A Jastrow factor for the transverse-field Ising model on a graph of six sites and seven bonds

Each site has a spin ½ with Pauli matrices X, Y, Z, and a string is a product of these. Enclose the lowest eigenvalue E₀ of
  (a) H = −4Z₁Z₂ − 4Z₁Z₃ − 4Z₂Z₃ − 4Z₂Z₄ − 4Z₃Z₅ − 4Z₄Z₅ − 4Z₄Z₆ − 3X₁ − 3X₂ − 3X₃ − 3X₄ − 3X₅ − 3X₆
  (b) H = 3Z₁Z₂ + Z₁Z₃ + Z₂Z₃ + Z₂Z₄ + Z₃Z₅ + Z₄Z₅ + Z₄Z₆ − 5X₁ − 5X₂ − X₃ − 2X₄ − X₅ − 5X₆

Bounds are rounded outwards (lower ones down, upper ones up). Percentages come from the rounded numbers as printed.

(a) Call a bond broken if its ZZ term is positive, and let ψ be the product of a factor x for each broken bond. No off-diagonal element of H is positive, so the least value of Hψ/ψ is a lower bound (Barta). Flipping a spin multiplies ψ by x for each of its bonds that breaks, and by 1/x for each that heals. Divide the size of each ZZ coupling into shares for its first and second site. Then Hψ/ψ is a sum over sites of a field term, the coefficient of X times those factors, and a bond term, the shares of the broken bonds minus those of the others. Each site can be minimized separately. Take
bond | x | shares of its two sites
1–2 | 2/5 | 9/4, 7/4
1–3 | 3/4 | 2, 2
2–3 | 4/5 | 2, 2
2–4 | 4/5 | 3/2, 5/2
3–5 | 2/5 | 3/2, 5/2
4–5 | 2/3 | 5/4, 11/4
4–6 | 1/2 | 7/4, 9/4
Each line names a site's bonds, and gives its field term plus its bond term for every pattern, in binary order with 1 for broken (00, 01, 10, 11 for two bonds):
  site 1 (1–2, 1–3), x = (2/5, 3/4), shares (9/4, 2): −9/10 − 17/4, −8/5 − 1/4, −45/8 + 1/4, −10 + 17/4; least −23/4
  site 2 (1–2, 2–3, 2–4), x = (2/5, 4/5, 4/5), shares (7/4, 2, 3/2): −96/125 − 21/4, −6/5 − 9/4, −6/5 − 5/4, −15/8 + 7/4, −24/5 − 7/4, −15/2 + 5/4, −15/2 + 9/4, −375/32 + 21/4; least −131/20
  site 3 (1–3, 2–3, 3–5), x = (3/4, 4/5, 2/5), shares (2, 2, 3/2): −18/25 − 11/2, −9/2 − 5/2, −9/8 − 3/2, −225/32 + 3/2, −32/25 − 3/2, −8 + 3/2, −2 + 5/2, −25/2 + 11/2; least −7
  site 4 (2–4, 4–5, 4–6), x = (4/5, 2/3, 1/2), shares (5/2, 5/4, 7/4): −4/5 − 11/2, −16/5 − 2, −9/5 − 3, −36/5 + 1/2, −5/4 − 1/2, −5 + 3, −45/16 + 2, −45/4 + 11/2; least −67/10
  site 5 (3–5, 4–5), x = (2/5, 2/3), shares (5/2, 11/4): −4/5 − 21/4, −9/5 + 1/4, −5 − 1/4, −45/4 + 21/4; least −121/20
  site 6 (4–6), x = (1/2), shares (9/4): −3/2 − 9/4, −6 + 9/4; least −15/4
So E₀ ≥ −23/4 − 131/20 − 7 − 67/10 − 121/20 − 15/4 = −179/5 = −35.8.

For an upper bound, take these blocks side by side (unnormalized, with Z = 1 on ↑):
  |↑⟩ + 5|↓⟩ on site 1, with ⟨X₁⟩ = 5/13, ⟨Z₁⟩ = −12/13
  |↑↓⟩ + |↓↑⟩ + 7|↓↓⟩ on sites 2 and 4, with ⟨X₂⟩ = ⟨X₄⟩ = 14/51, ⟨Z₂⟩ = ⟨Z₄⟩ = −49/51, ⟨Z₂Z₄⟩ = 47/51
  |↑↓⟩ + |↓↑⟩ + 6|↓↓⟩ on sites 3 and 5, with ⟨X₃⟩ = ⟨X₅⟩ = 6/19, ⟨Z₃⟩ = ⟨Z₅⟩ = −18/19, ⟨Z₃Z₅⟩ = 17/19
  |↑⟩ + 3|↓⟩ on site 6, with ⟨X₆⟩ = 3/5, ⟨Z₆⟩ = −4/5
A term's mean is the product of its parts' means in the blocks. This gives ⟨H⟩ = −4·(−12/13)·(−49/51) − 4·(−12/13)·(−18/19) − 4·(−49/51)·(−18/19) − 4·(47/51) − 4·(17/19) − 4·(−49/51)·(−18/19) − 4·(−49/51)·(−4/5) − 3·(5/13) − 3·(14/51) − 3·(6/19) − 3·(14/51) − 3·(6/19) − 3·(3/5) ≤ −31.1625.

Hence −35.8 ≤ E₀ ≤ −31.1625, a gap of 15% of the trial energy's depth below the spectrum's mean (at 0). Numerically (uncertified) E₀ ≈ −31.3843, so the lower bound has 95% of the slack.

(b) Take
bond | x | shares of its two sites
1–2 | 3/4 | 7/4, 5/4
1–3 | 4/5 | 3/4, 1/4
2–3 | 7/8 | 1, 0
2–4 | 7/8 | 3/4, 1/4
3–5 | 2/3 | 1/2, 1/2
4–5 | 3/4 | 3/4, 1/4
4–6 | 6/7 | 1/4, 3/4
The site terms are
  site 1 (1–2, 1–3), x = (3/4, 4/5), shares (7/4, 3/4): −3 − 5/2, −75/16 − 1, −16/3 + 1, −25/3 + 5/2; least −35/6
  site 2 (1–2, 2–3, 2–4), x = (3/4, 7/8, 7/8), shares (5/4, 1, 3/4): −735/256 − 3, −15/4 − 3/2, −15/4 − 1, −240/49 + 1/2, −245/48 − 1/2, −20/3 + 1, −20/3 + 3/2, −1280/147 + 3; least −1503/256
  site 3 (1–3, 2–3, 3–5), x = (4/5, 7/8, 2/3), shares (1/4, 0, 1/2): −7/15 − 3/4, −21/20 + 1/4, −64/105 − 3/4, −48/35 + 1/4, −35/48 − 1/4, −105/64 + 3/4, −20/21 − 1/4, −15/7 + 3/4; least −39/28
  site 4 (2–4, 4–5, 4–6), x = (7/8, 3/4, 6/7), shares (1/4, 3/4, 1/4): −9/8 − 5/4, −49/32 − 3/4, −2 + 1/4, −49/18 + 3/4, −72/49 − 3/4, −2 − 1/4, −128/49 + 3/4, −32/9 + 5/4; least −19/8
  site 5 (3–5, 4–5), x = (2/3, 3/4), shares (1/2, 1/4): −1/2 − 3/4, −8/9 − 1/4, −9/8 + 1/4, −2 + 3/4; least −5/4
  site 6 (4–6), x = (6/7), shares (3/4): −30/7 − 3/4, −35/6 + 3/4; least −61/12
So E₀ ≥ −35/6 − 1503/256 − 39/28 − 19/8 − 5/4 − 61/12 ≥ −21.8057.

For an upper bound, start from the state with X₁ = X₂ = X₃ = X₄ = X₅ = X₆ = 1. With c = cos θ and s = sin θ, U = exp(iθG/2) has U†PU = cP + i·sPG if P anticommutes with G. Apply U in turn for
  G = Z₁Y₂, c₁ = 24/25, s₁ = −7/25
  G = Z₃Y₅, c₂ = 12/13, s₂ = −5/13
  G = Y₄Z₅, c₃ = 24/25, s₃ = −7/25
Only products of the fixed strings have nonzero means in the starting state, so ⟨Z₁Z₂⟩ = s₁ = −7/25, ⟨Z₁Z₃⟩ = ⟨Z₂Z₃⟩ = ⟨Z₂Z₄⟩ = ⟨Z₄Z₆⟩ = 0, ⟨Z₃Z₅⟩ = s₂ = −5/13, ⟨Z₄Z₅⟩ = s₃ = −7/25, ⟨X₁⟩ = ⟨X₂⟩ = c₁ = 24/25, ⟨X₃⟩ = c₂ = 12/13, ⟨X₄⟩ = c₃ = 24/25, ⟨X₅⟩ = c₂c₃ = 288/325, ⟨X₆⟩ = 1. This gives ⟨H⟩ = 3·(−7/25) − 5/13 − 7/25 − 5·(24/25) − 5·(24/25) − 12/13 − 2·(24/25) − 288/325 − 5 = −6446/325 ≤ −19.8338.

Hence −21.8057 ≤ E₀ ≤ −19.8338, a gap of 9.9% of the trial energy's depth below the spectrum's mean (at 0). Numerically E₀ ≈ −20.1150, so the lower bound has 86% of the slack.